The hyperfine ground state of a manganese ion with 17 nuclei

A spin 3/2, S₁, has H = Σ A S₁·I (model values, MHz) with 1 × ⁵⁵Mn (I = 5/2, A = 15), 12 × ³⁵Cl (I = 3/2, A = 10) and 4 × ¹⁹F (I = 1/2, A = 5). Bound the lowest energy E₀.

Bounds are rounded outwards (lower ones down, upper ones up), term by term in the sums for δ. Errors come from the printed bounds.

E₀ is at least the sum of the minima of H's parts, and for spins a ≤ b a dot product lies between −a(b+1) and ab. Nucleus by nucleus, E₀ ≥ −15×(3/2)×(5/2 + 1) − 12×10×(3/2)×(3/2 + 1) − 4×5×(1/2)×(3/2 + 1) = −553.75.

Call the groups' total spins S₂ to S₄. A star of bonds has no sign problem, so by Perron–Frobenius the ground state has each at its largest size, K = 5/2 for S₂, 12×3/2 = 18 for S₃ and 4×1/2 = 2 for S₄. Lieb–Mattis gives its total spin, S = |5/2 + 18 + 2 − 3/2| = 21. The collinear state gives E₀ ≤ −(3/2)×(15×5/2 + 10×18 + 5×2) = −341.25, and group by group E₀ ≥ −15×(3/2)×(5/2 + 1) − 10×(3/2)×(18 + 1) − 5×(3/2)×(2 + 1) = −386.25.

Slice the couplings into nested layers, each with one coupling to a sum of spins S(…):
  5 S₁·S₂ ≥ −5×(3/2)×(5/2 + 1) = −26.25
  5 S₁·S(2,3) ≥ −5×(3/2)×(41/2 + 1) = −161.25
  5 S₁·S(2,3,4) ≥ −5×(3/2)×(45/2 + 1) = −176.25
So E₀ ≥ −363.75.

Split S₁ into 3 spins 1/2, and minimize each alone. For spin 1/2 and A > 0 the ground state has every group up and the central spin down, mixed with single flip-flops. Its energy is −ΣAK/2 − δ, where the secular equation reads δ = Σ A²K/(2ΣAK + 2δ − A). Here 2ΣAK = 455 and A²K = 15²×5/2 = 562.5, 10²×18 = 1800, 5²×2 = 50. The right side falls with δ, so upper and lower bounds alternate, starting from half the largest A:
  δ ≤ 7.5 gives δ ≥ 562.5/455 + 1800/460 + 50/465 ≥ 1.236 + 3.913 + 0.107 = 5.256
  δ ≥ 5.256 gives δ ≤ 562.5/450.512 + 1800/455.512 + 50/460.512 ≤ 1.249 + 3.952 + 0.109 = 5.31
  δ ≤ 5.31 gives δ ≥ 562.5/450.62 + 1800/455.62 + 50/460.62 ≥ 1.2482 + 3.9506 + 0.1085 = 5.3073
  δ ≥ 5.3073 gives δ ≤ 562.5/450.6146 + 1800/455.6146 + 50/460.6146 ≤ 1.2483 + 3.9508 + 0.1086 = 5.3077
So E₀ ≥ −3×(455/4 + 5.3077) = −357.1731.

From above, couple spins of sizes a and b to c (a ⊗ b → c), step by step. In a coupled state Sᵢ acts as gᵢS(X) (projection theorem), with g = 1 at first. Joining X to Y adds the energy G times the product S(X)·S(Y), where G = Σ A gᵢgⱼ over the bonds between them:
  Align S(2,3,4) to 45/2: g = 4/45 for spin 2, 1/9 for spin 5/2 and 4/5 for spin 18.
  S₁ with S(2,3,4), 3/2 ⊗ 45/2 → 21: product (462 − 3.75 − 528.75)/2 = −35.25, G = 15×(1/9) + 10×(4/5) + 5×(4/45) = 91/9, energy −4277/12.
So E₀ ≤ −4277/12, with S = 21.

Diagonalizing 20 states certifies −357.139 ≤ E₀ ≤ −357.138 MHz. Measured from the upper end, and relative to the 15.888 that it gains below the collinear state, the errors are 1237% for nuclei, 183% for groups, 42% for layers, 0.22% for δ and 4.5% for the coupled state. At total Sᶻ = 21, ⟨Sᶻ⟩ ≈ −1.429 for S₁, 2.484 for S₂, 17.946 for S₃ and 1.998 for S₄, which add up to it apart from rounding.